Casimir bounds for spins 3/2 on a polyhedron of 4 triangles, 3 quadrilaterals and 1 hexagon

All 9 sites have spin s = 3/2. H = Σ J Sᵢ·Sⱼ over 15 bonds:
J = 1 on 1–2, 1–3, 1–4, 2–3, 2–8, 3–4, 3–7, 4–5, 4–6, 5–6, 5–9, 6–7, 6–9, 7–8, 8–9
Bound E₀, the lowest of its 262,144 energies, by splitting H into solvable pieces.

Bounds are rounded outwards (lower ones down, upper ones up). Gaps, the slack and its shares come from the printed numbers.

If H is a sum of pieces, E₀ is at least the sum of their lowest eigenvalues. S(A) sums the spins on the sites A, so S(A)² = Σ s(s+1) + 2Σ Sᵢ·Sⱼ. Two such spins of sizes a and b, coupled to c (written a ⊗ b → c), have S(A)·S(B) = [c(c+1) − a(a+1) − b(b+1)]/2. Images are under (1 5)(2 9)(3 6).

Minimizing each bond, E₀ ≥ −15×(3/2)×(3/2 + 1) = −56.25. That would need S₃·S(1,2,4,7) = −4×3.75 = −15, below its minimum −10.5.

A star is a site with some of its neighbours. A linear program shares the couplings among stars:
  0.5 S₃·S(1,2,4,7) ≥ −0.5×(3/2)×(6 + 1) = −5.25; likewise S₆·S(4,5,7,9)
  0.5 S₄·S(1,3,5,6) ≥ −0.5×(3/2)×(6 + 1) = −5.25
  0.5 S₁·S(2,3,4) ≥ −0.5×(3/2)×(9/2 + 1) = −4.125; likewise S₅·S(4,6,9)
  0.5 S₂·S(1,3,8) ≥ −0.5×(3/2)×(9/2 + 1) = −4.125; likewise S₉·S(5,6,8)
  0.5 S₇·S(3,6,8) ≥ −0.5×(3/2)×(9/2 + 1) = −4.125
  0.5 S₈·S(2,7,9) ≥ −0.5×(3/2)×(9/2 + 1) = −4.125
Pairs in several pieces get their full J: 2×0.5 = 1 on 1–2, 1–3, 1–4, 2–3, 2–8, 3–4, 3–7, 7–8 (and pairs equivalent by symmetry). So E₀ ≥ −2×5.25 − 5.25 − 2×4.125 − 2×4.125 − 4.125 − 4.125 = −40.5. No weights do better: ⟨Sᵢ·Sⱼ⟩ = −3.375 on 1–2, 5–9; −2.625 on 1–3, 2–3, 5–6, 6–9; −2.25 on 1–4, 2–8, 3–7, 4–5, 6–7, 8–9; −3 on 3–4, 4–6; −3.75 on 7–8 obeys all such inequalities at this energy. But it makes S(1,2,3)² = 11.25 + 2×(−3.375 − 2×2.625) = −6, below its minimum 0.75.

Adding triangles:
  S₂·S(1,3,8) ≥ −(3/2)×(9/2 + 1) = −8.25; likewise S₉·S(5,6,8)
  S₇·S(3,6,8) ≥ −(3/2)×(9/2 + 1) = −8.25
  0.5 S(1,3,4)² ≥ 0.5×(1/2)×(3/2) = 0.375; likewise S(4,5,6)²
Subtract the squares' s(s+1) terms, 3×3.75 = 11.25. So E₀ ≥ −2×8.25 − 8.25 + 2×0.375 − 11.25 = −35.25. Bicliques such as S(1,3)·S(2,4) gain nothing.

S(A)², S(B)² and S(A)·S(B) commute, so mixed pieces are solvable too, bonded or not:
  −(8/57) S(1,3)·S(5,6,8) + (2/19) S(1,3)² + (1/38) S(5,6,8)² is least at 3 ⊗ 9/2 → 15/2: −(8/57)×(27/2) + (2/19)×12 + (1/38)×(99/4) = 3/152 [2 images]
  S₄·S(1,3,5,6) + (8/57) S(1,3,5,6)² is least at 3/2 ⊗ 5 → 7/2: (−9) + (8/57)×30 = −91/19
  S₂·S(1,3,8) + (1/6) S(1,3,8)² is least at 3/2 ⊗ 9/2 → 3: (−33/4) + (1/6)×(99/4) = −33/8 [2 images]
  S₇·S(3,6,8) ≥ −(3/2)×(9/2 + 1) = −33/4
  −(14/57) S₈·S(1,3) + (7/114) S(1,3)² is least at 3/2 ⊗ 3 → 9/2: −(14/57)×(9/2) + (7/114)×12 = −7/19 [2 images]
Pairs in several pieces get their full J: 1/3 + 16/57 + 4/19 + 7/57 + 1/19 = 1 on 1–3; 16/57 − 2×8/57 = 0 on 1–5, 1–6, 3–6; 1/3 + 1/19 − 8/57 − 14/57 = 0 on 1–8, 3–8 (and pairs equivalent by symmetry). Subtract the squares' s(s+1) terms, (136/57)×(15/4) = 170/19. So E₀ ≥ 2×3/152 − 91/19 − 2×33/8 − 33/4 − 2×7/19 − 170/19 = −2351/76.

Any state's mean energy bounds E₀ from above. A collinear state with 2, 4, 7, 9 down frustrates 1–3, 5–6 and gives −13×2.25 + 2×2.25 = −24.75. In a coupled state Sᵢ acts as gᵢS(A) (projection theorem), with g = 1 at first. Joining A to B adds the energy K times the product S(A)·S(B), where K = Σ J gᵢgⱼ over the bonds between them:
  Align S(3,6,8) to 9/2: g = 1/3.
  Align S(4,9) to 3: g = 1/2.
  S(3,6,8) with S₇, 9/2 ⊗ 3/2 → 3: product (12 − 24.75 − 3.75)/2 = −8.25, K = 3×1×(1/3) = 1, energy −8.25; g scales by (24.75 − 8.25)/12 = 11/8 and −3/8.
  S₁ with S(3,6,7,8), 3/2 ⊗ 3 → 9/2: product (24.75 − 3.75 − 12)/2 = 4.5, K = 1×(11/24) = 11/24, energy 2.0625; g scales by (3.75 + 4.5)/24.75 = 1/3 and 2/3.
  S(1,3,6,7,8) with S₂, 9/2 ⊗ 3/2 → 3: product (12 − 24.75 − 3.75)/2 = −8.25, K = 1×(1/3) + 2×1×(11/36) = 17/18, energy −187/24; g scales by (24.75 − 8.25)/12 = 11/8 and −3/8.
  S(1,2,3,6,7,8) with S₅, 3 ⊗ 3/2 → 9/2: product (24.75 − 12 − 3.75)/2 = 4.5, K = 1×(121/288) = 121/288, energy 121/64; g scales by (12 + 4.5)/24.75 = 2/3 and 1/3.
  S(1,2,3,5,6,7,8) with S(4,9), 9/2 ⊗ 3 → 3/2: product (3.75 − 24.75 − 12)/2 = −16.5, K = 1×(11/36)×(1/2) + 4×1×(121/432)×(1/2) + 2×1×(1/3)×(1/2) = 113/108, energy −1243/72.
So E₀ ≤ −8.25 + 2.0625 − 187/24 + 121/64 − 1243/72 < −29.352, with S = 3/2.

method | certified E₀ | relative gap to −30.113
15 bonds | ≥ −56.250 | 87%
+ 57 stars | ≥ −40.500 | 34%
+ 4 triangles | ≥ −35.250 | 17%
+ 5 bicliques | ≥ −35.250 | 17%
8 pieces as above | ≥ −30.935 | 2.7%
SDP, ⟨O†O⟩ ≥ 0 for O linear in the spins (21 moments, <0.1 s) | ≥ −41.251 | 37%
SDP, O quadratic (372 moments, 0.1 s) | ≥ −30.275 | 0.54%
collinear | ≤ −24.750 | 18%
coupled | ≤ −29.352 | 2.5%
matrix-product state (80 multiplets kept, S = 3/2, 1 s) | ≤ −30.113 | 0

Uncertified ⟨Sᵢ·Sⱼ⟩, averaged over images, in the matrix-product state (coupled state in brackets): −2.71 (−2.75) on 1–2, 2.02 (1.98) on 1–3, −2.56 (−2.64) on 1–4, −2.63 (−2.42) on 2–3, −2.61 (−2.42) on 2–8, −2.50 (−2.31) on 3–4, −2.77 (−2.75) on 3–7, −2.59 (−2.75) on 7–8. The last split's slack, −30.113 + 30.935 = 0.822, divides among its pieces by how far their means in that state (from unrounded correlations) exceed their minima:
piece | mean | minimum | share with images
S₂·S(1,3,8) + (1/6) S(1,3,8)² | −4.016 | −4.125 | 27%
−(8/57) S(1,3)·S(5,6,8) + (2/19) S(1,3)² + (1/38) S(5,6,8)² | 0.12 | 3/152 | 24%
S₄·S(1,3,5,6) + (8/57) S(1,3,5,6)² | −4.602 | −91/19 | 23%
S₇·S(3,6,8) | −8.14 | −8.25 | 13%
−(14/57) S₈·S(1,3) + (7/114) S(1,3)² | −0.317 | −7/19 | 13%